60 + 12 unequal charges on the sphere S² with the Yukawa repulsion exp(−2r)/r

72 classical particles lie on the unit sphere in ℝ³: 60 of kind A with charge q = 1 and 12 of kind B with charge q = 2. A pair at chord distance r has the energy qq′ times exp(−2r)/r. Enclose the lowest total energy E₀.

Bounds are rounded outwards (lower ones down, upper ones up). Unless stated otherwise, gaps come from the printed bounds, and shares of the gap are rounded so that they add up.

Write exp(−2r)/r as f(t), with t = x·y = 1 − r²/2. The zonal polynomials of S² are P₁ = t, P₂ = (3t² − 1)/2, P₃ = (5t³ − 3t)/2, P₄ = (35t⁴ − 30t² + 3)/8, … By the addition theorem, Σ_ij z_i z_j P_k(t_ij) ≥ 0 for any weights z.

First take z = q. Then any h = Σ c_k P_k ≤ f with c₁, c₂, … ≥ 0 gives E₀ ≥ [7056c₀ − 108h(1)]/2, as Σq = 84 and Σq² = 108. That is the Delsarte–Yudin problem for M = 196/3 ≈ 65.333 equal particles. If their low multipoles vanished, a particle's partners would have Σ t^j = M⟨t^j⟩ − 1, with the uniform average ⟨t^j⟩, that is −1, 20.7778, −1, 12.0667, −1, 8.3333, … The best h of degree m touches f at the nodes t of their Gauss or Radau rule, with weights w, and proves 54 Σ w f. The table skips some m, and uses the unrounded t and w.
m | t (w) | f(t) | lower bound
1 | −0.016 (64.33) | 0.04057 | 140
2 | −1 (16.07), 0.312 (48.26) | 0.009158, 0.08168 | 220
3 | −0.584 (32.12), 0.552 (32.21) | 0.01597, 0.1590 | 304
4 | −1 (7.13), −0.302 (32.91), 0.662 (24.29) | 0.009158, 0.02457, 0.2347 | 355
5 | −0.779 (17.81), −0.018 (28.51), 0.744 (18.01) | 0.01219, 0.04036, 0.3339 | 398.5
14 | −1 (0.58), −0.928 (4.2), …, 0.309 (12.05), 0.647 (9.73), 0.890 (5.93) | 0.009158, 0.01003, …, 0.08103, 0.2216, 0.8327 | 480.80

A single h touches f at the same t for all pairs, whatever their charges. Instead give pairs of the kinds a and b their own h_ab = c_ab + Σ G_k[a, b] P_k ≤ f. If the matrices G_k are positive semidefinite, each multipole term T_k = ½ Σ_ij q_i q_j G_k[a_i, a_j] P_k(t_ij) is nonnegative, and E is a constant plus Σ_pairs qq′(f − h_ab) + Σ T_k. A certificate of degree 4, checked in interval arithmetic, is
h_AA = 0.1123 + 0.239 P₁ + 0.218 P₂ + 0.152 P₃ + 0.069 P₄
h_AB = 0.1119 + 0.231 P₁ + 0.207 P₂ + 0.139 P₃ + 0.06 P₄
h_BB = 0.1108 + 0.224 P₁ + 0.197 P₂ + 0.128 P₃ + 0.053 P₄
The G_k pass an exact positivity test, with determinants 0.00018, 9.7×10⁻⁵, 0.00014, 5.7×10⁻⁵. The constant is qq′c_ab for each pair, less ½q² Σ_k G_k[a, a] for each particle:
E₀ ≥ 1770 × 0.1123 + 1440 × 0.1119 + 264 × 0.1108 − 30 × 0.678 − 24 × 0.602 = 354.3702.

Semidefinite programs give the best certificates. The middle columns are the dual optimum's nearest shell with at least 0.05 partners, as t (partners), and are uncertified.
degree | A around A | A around B | B around B | lower bound | seconds
1 | −0.009 (59) | −0.021 (60) | −0.033 (11) | 140 | 0.05
2 | 0.321 (44.61) | 0.305 (44.11) | 0.289 (8.73) | 220 | 0.07
4 | 0.673 (23.08) | 0.652 (20.5) | 0.631 (5.35) | 355 | 0.1
9 | 0.88 (8.57) | 0.852 (4.07) | 0.82 (4) | 471.5 | 0.3
15 | 0.912 (4.34) | 0.877 (7.21) | 0.573 (2.48) | 485.91 | 0.4
24 | 0.912 (4.25) | 0.879 (6.96) | 0.594 (1.67) | 486.230 | 1.1

The best of 800 numerical descents (point group C1) has its nearest pairs in these ranges (up to four in a row).
pairs | t (partners) | energy of all such pairs
A around A | 0.93 to −1 (59) | 266.2631
A around B | 0.89 to 0.83 (5.75), 0.76 to −1 (54.25) | 192.6964
B around B | 0.85 to 0.82 (1.17), 0.63 to 0.57 (1.17), 0.51 (0.17), 0.38 to 0.14 (2.33) | 27.9867
So 486.230 ≤ E₀ ≤ 486.947. Relative to the correlation energy (the 365.6 saved over random positions), the gap is 1.7% with a single h of degree 14, and with matrices 95% at degree 1, 73% at 2, 36% at 4, 4.2% at 9, 0.28% at 15 and 0.20% at 24.

From unrounded values, the last gap comes from f − h on AA pairs (30%), f − h on AB pairs (15%), f − h on BB pairs (7%), T₁₀ (5%) and other terms, each no larger (43% in all). In the degree-24 certificate, the top eigenvectors of G₁, G₂, …, times the charges, weight a B 1.86, 1.8, 1.73, 1.64, 1.54, 1.41, 1.27, 1.11 times as much as an A, against the charge ratio 2.